Density-matrix bounds for singlet diaminocarbene (H₂NCNH₂) as its C–N bonds stretch, (8e, 7o)

The model geometry, chosen for the singlet, is planar C2v, with these bond lengths in Å: each C–N 1.34; N1–H1, N2–H3 1.02; N1–H2, N2–H4 1.01. Angles: N2–C–N1 113°, H1–N1–C 125°, H2–N1–C 119°. Dihedral: N2–C–N1–H1 0°. From there C–N1 and C–N2 are set to r = 1.1, 1.34, 1.6, 1.9 and 2.3 Å, the pieces moving rigidly. At each point H is the Coulomb Hamiltonian of 8 electrons in the 7 natural orbitals of a ¹A₁ CASSCF/cc-pVDZ solution, with 8 inner orbitals (5 a₁, 3 b₂) kept full. This finite model is defined by its integrals in double precision, and its lower bounds say nothing about the continuum.

Orbitals at 1.34 Å (C2v labels; main atomic weights):
1 (b₁): π(C–N); N 2p 72%, C 2p 28%
2 (a₁): σ(C–N); N 2p 42%, C 2p 35%
3 (a₂): nonbonding π; N 2p 99%
4 (b₂): σ(C–N); N 2p 47%, C 2p 36%
5 (b₁): π*(C–N); C 2p 64%, N 2p 27%
6 (a₁): σ*(C–N); C 2s 32%, N 2p 24%, C 2p 24%
7 (b₂): σ*(C–N); C 2p 55%, N 2p 23%

E(r) is H's lowest singlet eigenvalue, in millihartree (mEh) from −149.061 hartree. The correlation energy will mean its depth below the restricted Hartree–Fock solution of H that is reached from Φ, the closed-shell determinant of these orbitals with most weight in that state. How do the lower bounds hold up along this path, and do MP2 or coupled cluster fall below them?

Energy bounds are rounded outwards (lower ones down, upper ones up), and MP2, CCSD and CCSD(T) energies towards E. The bounds' gaps, and the percentages that follow, come from the printed numbers.

⟨H⟩ is linear in the one- and two-electron density matrices (the moments), so its minimum under conditions that every state obeys is a lower bound, here certified in interval arithmetic. The minimizing moments are called the optimum. With annihilators a, occupations n = a†a and their total N, ⟨B†B⟩ ≥ 0 for any linear combination B of monomials aa (D), a†a† (Q) or a†a (G). For aaa (T1) or a†aa (T2), the three-electron terms cancel in ⟨B†B + BB†⟩ ≥ 0. The moments are spin-invariant, and obey the sum rules ⟨X(N − 8)⟩ = ⟨XS_z⟩ = 0 for X = 1 or a†a.

Full CI gives the trial state Ψ (¹A₁), which is numerically exact, so the gaps below are the lower bounds' own slack.
r | natural occupations | weight of Φ | correlation energy | E ≤
1.1 Å | 1.99 1.99 1.99 1.99 0.02 0.01 0.01 | 0.98 | 49.8 | 145.218
1.34 Å | 1.99 1.98 1.98 1.98 0.03 0.02 0.02 | 0.97 | 69.2 | −70.315
1.6 Å | 1.97 1.97 1.96 1.96 0.05 0.05 0.03 | 0.94 | 94.2 | −2.082
1.9 Å | 1.95 1.94 1.92 1.91 0.11 0.10 0.07 | 0.87 | 131 | 129.398
2.3 Å | 1.82 1.82 1.79 1.78 0.39 0.21 0.18 | 0.64 | 199 | 253.96

Lower bounds, with each gap as a share of the correlation energy:
r | DQ | DQG | DQG+T1 | DQG+T1+T2
1.1 Å | 23.6 (244%) | 141.25 (8.0%) | 144.491 (1.5%) | 145.159 (0.12%)
1.34 Å | −255.4 (267%) | −75.08 (6.9%) | −71.543 (1.8%) | −70.504 (0.27%)
1.6 Å | −273 (288%) | −8.23 (6.5%) | −4.52 (2.6%) | −2.642 (0.59%)
1.9 Å | −307 (333%) | 120.19 (7.0%) | 123.81 (4.3%) | 127.718 (1.3%)
2.3 Å | −431 (344%) | 237.33 (8.4%) | 242.40 (5.8%) | 251.04 (1.5%)
mean seconds | 0.04 | 0.07 | 0.2 | 0.7

Next is the DQG optimum, uncertified. An eigenvalue is the least value of a condition's mean square over B with coefficients of norm 1 (– if above −10⁻⁵). At 2.3 Å another singlet is so close that the optimum may resemble a mixture of states.
r | DQG gap | largest difference from Ψ's occupations | T1 eigenvalue | T2 eigenvalue | gap closed by T1
1.1 Å | 3.968 | 0.0024 | −0.0019 | −0.0025 | 82%
1.34 Å | 4.765 | 0.0038 | −0.0039 | −0.0047 | 74%
1.6 Å | 6.148 | 0.0068 | −0.0068 | −0.0082 | 60%
1.9 Å | 9.208 | 0.018 | −0.010 | −0.014 | 39%
2.3 Å | 16.63 | 0.11 | −0.030 | −0.043 | 30%

At 1.34 Å, Ψ has the leading weights |2222000⟩ 0.967, |2202200⟩ 0.0051, |2211110⟩ 0.0046 (digits are occupations of that point's natural orbitals, in order). The DQG optimum violates T1, for example on orbitals 2, 4 [σ(C–N)] and 6, 7 [σ*(C–N)]. Take B₁ = a₇↑a₂↓a₂↑ and B₂ = a₆↑a₄↑a₂↓ (braces are anticommutators).
rounded mean of | Ψ | DQG
{B₁†, B₁} = n₂↑n₂↓n₇↑ + (1−n₂↑)(1−n₂↓)(1−n₇↑) = 1 − n₂↑ − n₂↓ − n₇↑ + n₂↑n₂↓ + n₂↑n₇↑ + n₂↓n₇↑ | 0.0064 | 0.0097
{B₂†, B₂} = n₂↓n₄↑n₆↑ + (1−n₂↓)(1−n₄↑)(1−n₆↑) | 0.0043 | −0.0002
{B₁†, B₂} = −[n₂↓ + (1−n₂↓)]a†₂↑a†₇↑a₆↑a₄↑ = −a†₂↑a†₇↑a₆↑a₄↑ | −0.0048 | −0.0041
The last column's −0.0002 for B₂ is already impossible, and the cross term makes it worse. For B = B₁ + 2B₂, ⟨B†B + BB†⟩ = 0.0097 − 4×0.0002 − 4×0.0041 = −0.0075, against 0.0044 in Ψ. Alone, this 2×2 block gives E ≥ −74.81, closing 5.7% of the gap.

That optimum also violates T2, for example on orbitals 2, 4 [σ(C–N)] and 6, 7 [σ*(C–N)]. Take B₁ = a†₂↓a₆↑a₄↑ and B₂ = a†₂↓a₇↑a₂↑.
rounded mean of | Ψ | DQG
{B₁†, B₁} = (1−n₂↓)n₄↑n₆↑ + n₂↓(1−n₄↑)(1−n₆↑) = n₂↓ − n₂↓n₄↑ − n₂↓n₆↑ + n₄↑n₆↑ | 0.0064 | 0.0080
{B₂†, B₂} = n₂↑(1−n₂↓)n₇↑ + (1−n₂↑)n₂↓(1−n₇↑) | 0.0042 | 0.0003
{B₁†, B₂} = [(1−n₂↓) + n₂↓]a†₄↑a†₆↑a₇↑a₂↑ = a†₄↑a†₆↑a₇↑a₂↑ | 0.0048 | 0.0041
In the last column the cross term's size exceeds the Cauchy–Schwarz limit √(0.0080×0.0003) = 0.0015. For B = B₁ − 2B₂, ⟨B†B + BB†⟩ = 0.0080 + 4×0.0003 − 4×0.0041 = −0.0072, against 0.0040 in Ψ. Alone, this 2×2 block gives E ≥ −74.95, closing 2.7% of the gap.

At 2.3 Å, where the DQG gap is largest in mEh, Ψ has the leading weights |2222000⟩ 0.644, |2220200⟩ 0.040, |1122110⟩ 0.040. The DQG optimum violates T1, for example on orbitals 1 [nonbonding π], 4 [π(C–N)] and 5 [π*(C–N)]. Take B₁ = a₅↑a₁↓a₁↑, B₂ = a₅↑a₄↓a₄↑ and B₃ = a₅↓a₅↑a₄↑.
rounded mean of | Ψ | DQG
{B₁†, B₁} = n₁↑n₁↓n₅↑ + (1−n₁↑)(1−n₁↓)(1−n₅↑) = 1 − n₁↑ − n₁↓ − n₅↑ + n₁↑n₁↓ + n₁↑n₅↑ + n₁↓n₅↑ | 0.092 | 0.080
{B₂†, B₂} = n₄↑n₄↓n₅↑ + (1−n₄↑)(1−n₄↓)(1−n₅↑) | 0.075 | 0.038
{B₃†, B₃} = n₄↑n₅↑n₅↓ + (1−n₄↑)(1−n₅↑)(1−n₅↓) | 0.043 | 0.017
{B₁†, B₂} = [n₅↑ + (1−n₅↑)]a†₁↑a†₁↓a₄↓a₄↑ = a†₁↑a†₁↓a₄↓a₄↑ | 0.026 | 0.045
{B₁†, B₃} = −[n₅↑ + (1−n₅↑)]a†₁↑a†₁↓a₅↓a₄↑ = −a†₁↑a†₁↓a₅↓a₄↑ | 0.023 | 0.024
{B₂†, B₃} = −[n₄↑n₅↑ − (1−n₄↑)(1−n₅↑)]a†₄↓a₅↓ = (1 − n₄↑ − n₅↑)a†₄↓a₅↓ | −0.027 | −0.022
For B = B₁ − B₂ − B₃, the last column gives ⟨B†B + BB†⟩ = 0.080 + 0.038 + 0.017 − 2×0.045 − 2×0.024 − 2×0.022 = −0.047, against 0.058 in Ψ. Alone, this 3×3 block gives E ≥ 237.58, closing 1.5% of the gap.

That optimum also violates T2, for example on orbitals 1 [nonbonding π], 3 [σ(C–N)], 4 [π(C–N)], 5 [π*(C–N)] and 7 [σ*(C–N)]. Take B₁ = a†₇↓a₄↑a₁↑ and B₂ = a†₃↓a₅↑a₄↑.
rounded mean of | Ψ | DQG
{B₁†, B₁} = n₁↑n₄↑(1−n₇↓) + (1−n₁↑)(1−n₄↑)n₇↓ = n₇↓ + n₁↑n₄↑ − n₁↑n₇↓ − n₄↑n₇↓ | 0.753 | 0.711
{B₂†, B₂} = (1−n₃↓)n₄↑n₅↑ + n₃↓(1−n₄↑)(1−n₅↑) | 0.023 | 0.004
{B₁†, B₂} = [n₄↑ + (1−n₄↑)]a†₁↑a†₃↓a₇↓a₅↑ = a†₁↑a†₃↓a₇↓a₅↑ | 0.071 | 0.081
In the last column the cross term's size exceeds the Cauchy–Schwarz limit √(0.711×0.004) = 0.053. For B = B₁ − 6B₂, ⟨B†B + BB†⟩ = 0.711 + 36×0.004 − 12×0.081 = −0.117, against 0.729 in Ψ. Alone, this 2×2 block gives E ≥ 237.36, closing 0.2% of the gap.

MP2, CCSD (iterated from the CISD amplitudes) and CCSD(T) are floating-point values for the same H, on the restricted Hartree–Fock solution that Φ relaxes to.
r | HOMO–LUMO gap (hartree) | MP2 | CCSD | CCSD(T)
1.1 Å | 1.00 | 154.1 | 145.68 | 145.312
1.34 Å | 0.81 | −56.5 | −69.15 | −70.08
1.6 Å | 0.65 | 19.1 | 0.9 | −1.48
1.9 Å | 0.48 | 166.7 | 139.3 | 131.9
2.3 Å | 0.38 | 347.7 | 291.9 | 272.6
All the values shown lie above the upper bounds, and so above E.

One point's lower bound and another's upper bound enclose E(2.3 Å) − E(1.34 Å), which the trial energies put at 324.275.
conditions | at least | at most | width over that
DQG | 237.33 − (−70.315) = 307.645 | 253.96 − (−75.08) = 329.04 | 6.6%
DQG+T1 | 242.40 − (−70.315) = 312.715 | 253.96 − (−71.543) = 325.503 | 3.9%
DQG+T1+T2 | 251.04 − (−70.315) = 321.355 | 253.96 − (−70.504) = 324.464 | 0.96%
DQG proves that 1.34 Å is the lowest of these points in this orbital space, whereas DQ cannot rule out 1.6 Å, 1.9 Å or 2.3 Å.